Boundary terms in a cluster bound for the two-orbital Kanamori model on the face-centred cubic lattice at n = 7/4

Spin-½ electrons move on an infinite three-dimensional lattice. Each site i also has a second orbital, labelled i′. The bond vectors, in the lattice basis, are (1,0,0), (0,1,0), (0,0,1), (1,0,−1), (1,−1,0), (0,1,−1). Each site has twelve bonds.

  H = Σ_bonds [−t T_ij − t′ T_i′j′] + Σ_sites [U d_i + U₂ d_i′ + U′ n_i n_i′ − J_H(2 S_i·S_i′ + (1/2) n_i n_i′ − P_ii′)],

with T_ij = Σ_σ (c†_iσ c_jσ + h.c.), n_i = n_i↑ + n_i↓, d_i = n_i↑ n_i↓, S_i the spin at i and P_ij = c†_i↑ c†_i↓ c_j↓ c_j↑ + h.c. Here t = 1, t′ = 0.5, U = 4, U₂ = 4, U′ = 2 and J_H = 1. There are n = 7/4 electrons per site, and e is the ground-state energy per site.

Take the cluster 010 011 100, with sites numbered 1 to 3 in that order. Sites are named by position, so 100 is the site at (1,0,0). Which equalities between the means of equivalent operators raise its lower bound on e most, starting from equal weights?

Bounds are rounded outwards (lower ones down, upper ones up). Gaps and percentages come from the printed numbers.

Averaging a ground state over the lattice's symmetries keeps its energy and gives equivalent terms equal means. So if a cluster operator h has the same total coefficient, for each type of term, as one cell of H − μ Σ (n_i + n_i′), then e − 1.75μ = ⟨h⟩, which is at least the lowest level λ of h over all sectors of particle number and Sᶻ. Each bound has its own best μ, and a cluster's means refer to a mixture of the lowest states of h with the right density. The cluster has the bonds 12 13. Equal weights give
  h = −3(T_12 + T_13) − 1.5(T_1′2′ + T_1′3′) + (4/3)(d_1 + d_1′ + d_2 + d_2′ + d_3 + d_3′) + 0.5(n_1 n_1′ + n_2 n_2′ + n_3 n_3′) − (2/3)(S_1·S_1′ + S_2·S_2′ + S_3·S_3′) + (1/3)(P_11′ + P_22′ + P_33′) − μ[(1/3)(n_1 + n_1′ + n_2 + n_2′ + n_3 + n_3′)],
and e ≥ −10.3486 at μ ≈ 2.23. The largest sector has 400 states. Some of the means that should agree are (uncertified)
  d_1 0.222, d_2 0.083;
  d_1′ 0.202, d_2′ 0.158;
  n_1 n_1′ 0.920, n_2 n_2′ 0.628;
  S_1·S_1′ 0.010, S_2·S_2′ 0.029;
  n_1 0.972, n_2 0.639;
  n_1′ 0.969, n_2′ 1.015.

Upper bounds come from trial states. Uncorrelated sites, filled at random so as to minimize just the on-site terms, have energy 0.75. A Hartree–Fock state in a doubled cell (local spins up to 0.39 per orbital, hardly any net spin) gives e ≤ −1.5355. Separate rods holding 5/12 of the bonds, in matrix-product states of bond dimension 50, give e ≤ −0.5049. A gap is the distance from a lower bound to −1.5355, relative to the energy 0.75 + 1.5355 = 2.2855 gained over the uncorrelated sites.

If operators F and G are equivalent in the lattice, a multiple of F − G may be added to h, and the best one forces ⟨F⟩ = ⟨G⟩. Below, operators are averaged over the permutations generated by (2 3). We write X_ij = Σ_σ (c†_iσ c_jσ + h.c.) n_i,−σ. For the five types of operator whose means disagree most, among simple ones on up to three orbitals, imposing just the most violated relation gives
  n_1 T_1′2′ − n_2 T_1′2′, with mean 0.461: e ≥ −10.3451;
  n_1 n_2′ − n_1′ n_2, with mean 0.364: e ≥ −10.3466;
  n_1 − n_2, with mean 0.333: e ≥ −10.3451;
  n_1 n_1′ − n_2 n_2′, with mean 0.292: e ≥ −10.2776;
  X_12 − X_21, with mean 0.254: e ≥ −10.3451.
Each step below makes such trials and keeps the best, reoptimizing all coefficients. An arrow is a translation, and ~ another symmetry.
step | F | G | their sites | ⟨F⟩, ⟨G⟩ before | both after | lower bound | its rise as a share of the starting gap
1 | n_1 n_1′ | n_2 n_2′ | 010 → 011 | 0.920, 0.628 | 0.726 | −10.2776 | 0.8%
2 | X_1′2′ | X_2′1′ | 010 011 ~ 011 010 | 0.545, 0.444 | 0.545 | −10.2725 | 0.1%
3 | n_2 d_1 | n_1 d_2 | 011 010 ~ 010 011 | 0.078, 0.039 | 0.052 | −10.2138 | 0.7%
4 | n_1 d_1′ | n_2 d_2′ | 010 → 011 | 0.125, 0.097 | 0.114 | −10.1911 | 0.3%
5 | n_1′ S_2·S_2′ | n_2′ S_1·S_1′ | 010 011 ~ 011 010 | 0.026, 0.007 | 0.012 | −10.1802 | 0.1%
6 | n_2 T_1′2′ | n_1 T_1′2′ | 011 010 ~ 010 011 | 1.275, 1.207 | 1.218 | −10.1724 | 0.1%
7 | n_1 n_2′ | n_1′ n_2 | 010 011 ~ 010 011 | 0.796, 0.768 | 0.785 | −10.1683 | 0.05%
8 | d_1′ | d_2′ | 010 → 011 | 0.150, 0.138 | 0.143 | −10.1628 | 0.1%
9 | P_11′ | P_22′ | 010 → 011 | −0.008, −0.029 | −0.013 | −10.1576 | 0.1%

At step 3 the largest mismatch, 0.055 between d_1 T_1′2′ and d_2 T_1′2′, would have gained 0.0252, against 0.0587 for the one kept. Steps 2, 3, 4, 5, 6 and 7 bring in operators that h did not contain. Rounded to three decimals, the final certificate, at μ = 2.076, adds to h
  0.673(n_1 n_1′ − n_2 n_2′) − 0.728(X_1′2′ − X_2′1′) + 2.597(n_2 d_1 − n_1 d_2) + 0.891(n_1 d_1′ − n_2 d_2′) + 1.502(n_1′ S_2·S_2′ − n_2′ S_1·S_1′) + 0.5(n_2 T_1′2′ − n_1 T_1′2′) + 0.408(n_1 n_2′ − n_1′ n_2) + 1.265(d_1′ − d_2′) + 0.448(P_11′ − P_22′).
With 0, 1, 2, … electrons the lowest levels are about 0.00, −4.93, −9.42, −11.82, −13.791, −13.791, −13.790, −13.756, −13.789, −12.17, −8.55, −3.35, 5.70. The proved minimum gives e ≥ −13.7910 + 2.076 × 1.75 = −10.1580. A separate certificate, not shown, has less rounded coefficients, and its own minimum over all particle numbers gives −10.1576.

Optimizing the weights of H's terms imposes 7 relations and gives −10.1644. Whole families (on any orbitals, primed or not), with Y_ij = Σ_σ (c†_iσ c_jσ + h.c.)(n_i,−σ − n_j,−σ)², S_ij = ½ c†_i σ c_j + h.c. (σ being the Pauli matrices) and R_kij = c†_k↑ c†_k↓ (c_i↓ c_j↑ + c_j↓ c_i↑) + h.c., add to that:
family | more relations | lower bound | share of that gap closed
+ X_ij | 6 | −10.1518 | 0.1%
+ n_i d_j | 6 | −10.1560 | 0.1%
+ the families on up to two orbitals together | 21 | −10.1515 | 0.1%
+ the families on up to three orbitals together | 59 | −10.1442 | 0.2%
The single families' largest mismatches at the optimized weights are X_2′1′ 0.587 against X_1′2′ 0.564; n_2′ d_1′ 0.041 against n_1′ d_2′ 0.033.
The families S_k·S_ij, n_k S_i·S_j, d_k S_i·S_j, n_k T_ij, d_k T_ij, R_kij, d_i d_j, n_k n_i n_j, n_i n_j, P_ij, S_i·S_j, T_ij and Y_ij, with 47 relations in all, gain next to nothing alone and have no row. The last row took 1 s from a warm start, and the nine chosen relations reach 93% of its gain over their starting point.

The gap 8.6087 of the best bound splits among the terms of H by the difference of their uncertified means:
term | coefficient per site | mean in the bound | in the best trial state | part of the gap
d_i | 4 | 0.180 | 0.134 | −0.184
d_i′ | 4 | 0.139 | 0.066 | −0.292
T_ij | −6 | 1.395 | 0.424 | 5.826
T_i′j′ | −3 | 1.368 | 0.266 | 3.306
Three smaller terms, not listed, make up −0.047.

Result: −10.1442 ≤ e ≤ −1.5355, a gap of 377%. The lower bound comes from adding the families on up to three orbitals together, by a separate certificate that is not shown.